Alignment of trichloroalumane in 80 GW/cm²

Treat trichloroalumane (SMILES [Cl][Al]([Cl])[Cl]) as a rigid symmetric top with B = 2.229 GHz. A nonresonant laser of 80 GW/cm², polarized linearly, acts on its polarizability anisotropy of −2.9 Å³ (B3LYP/def2-TZVPPD). The coupling is 0.3163 GHz per Å³·GW/cm². In units of B, rounded, with constants dropped and nuclear spin ignored,

H = J² + 32.9 cos²θ,

where θ is the angle between axis and field. The angular momentum J has projection M = 1 on the field and K = 0 on the axis. Bound the lowest energy E in this sector, and its ⟨cos²θ⟩. All claims are about this model, not about experiment.

Bounds, including derived ones and the tabulated min U and max U, are rounded outwards (lower ones down, upper ones up). Slacks come from the printed numbers.

Put c = cos θ and write the state's θ dependence as (1 − c²)^(1/2)f(c). Then H takes f to −(1 − c²)f″ + 4cf′ + (2 + 32.9c²)f. Dropping the derivatives gives E ≥ 2.00, from c = 0. The field-free state f = 1 has ⟨c⟩ = 0 and ⟨c²⟩ = 0.2, so E ≤ 8.580.

For f = exp(∫W dc) the local energy is

U = 2 + 32.9c² + 4cW − (1 − c²)(W′ + W²),

and Barta's inequalities put E between its least and greatest values on [−1, 1]. The least is concave in W, so finding a good polynomial W is a convex problem.

W = −4c gives U = 6 − 3.1c² + 16c⁴, with minima 5.850 at c = ±0.31.

W = −4.04c − 1.36c³ gives U = 6.04 + 0.4584c² − 4.1872c⁴ + 9.1392c⁶ + 1.8496c⁸, with minima 6.0400 at c = 0 and 6.0398 at c = ±0.46.

W = −4.063c − 1.279c³ − 0.85c⁵ gives U = 6.063 − 0.085969c² + 1.411815c⁴ − 5.799787c⁶ + 6.368641c⁸ + 1.4518c¹⁰ + 0.7225c¹², with minima 6.06147 at c = ±0.2 and 6.06171 at c = ±0.59.

In the table, Ritz's upper bound uses a polynomial f of one degree more than W. Degree 25 gives E ≤ 6.06617711, which is 2.51 below the field-free state's energy. Slack is the distance from min U up to that bound, relative to 2.51. The moments are those of the dual optimum, an uncertified distribution on the lowest points of U.

degree of W | min U | slack | max U | Ritz | ⟨c²⟩ | time
1 | 5.84 | 9.0% | 19 | 6.24 | 0.081 | 40 ms
3 | 6.039 | 1.1% | 13.3 | 6.0707 | 0.085 | 60 ms
5 | 6.0614 | 0.19% | 10.2 | 6.066224 | 0.085 | 90 ms
7 | 6.0651 | 0.043% | 8.3 | 6.06617733 | 0.085 | 100 ms
9 | 6.06592 | 0.010% | 7.3 | 6.06617711 | 0.085 | 200 ms
11 | 6.066111 | 0.0026% | 6.63 | 6.06617711 | 0.085 | 300 ms

The state of degree 25 has ⟨c²⟩ = 0.085. Altogether 6.066111 ≤ E ≤ 6.06617711, or about 13.52 GHz for trichloroalumane. Ritz's bound is at least as close as Barta's in every row.

E is concave in the coupling x = −32.9 of cos²θ, with slope −⟨cos²θ⟩. Lower bounds on either side (each from its own W), with the Ritz bound at x (rounded up), therefore enclose the slope. W of degree 1 gives E ≥ 6.61 at x = −42.9 and E ≥ 4.97 at −22.9, so (6.61 − 6.07)/10 ≤ ⟨cos²θ⟩ ≤ (6.07 − 4.97)/10, or 0.054 ≤ ⟨cos²θ⟩ ≤ 0.110. W of degree 3 gives E ≥ 6.289 at x = −35.9 and E ≥ 5.779 at −29.9, so (6.289 − 6.067)/3 ≤ ⟨cos²θ⟩ ≤ (6.067 − 5.779)/3, or 0.074 ≤ ⟨cos²θ⟩ ≤ 0.096. W of degree 11 gives E ≥ 6.09163 at x = −33.2 and E ≥ 6.04047 at −32.6, so (6.09163 − 6.06618)/0.3 ≤ ⟨cos²θ⟩ ≤ (6.06618 − 6.04047)/0.3, or 0.08483 ≤ ⟨cos²θ⟩ ≤ 0.08570.

Gaps and ratios use the printed bounds unless stated. Intermediate decimals and uncertified values are each rounded from full precision. The final lower bound is the table's at degree 11.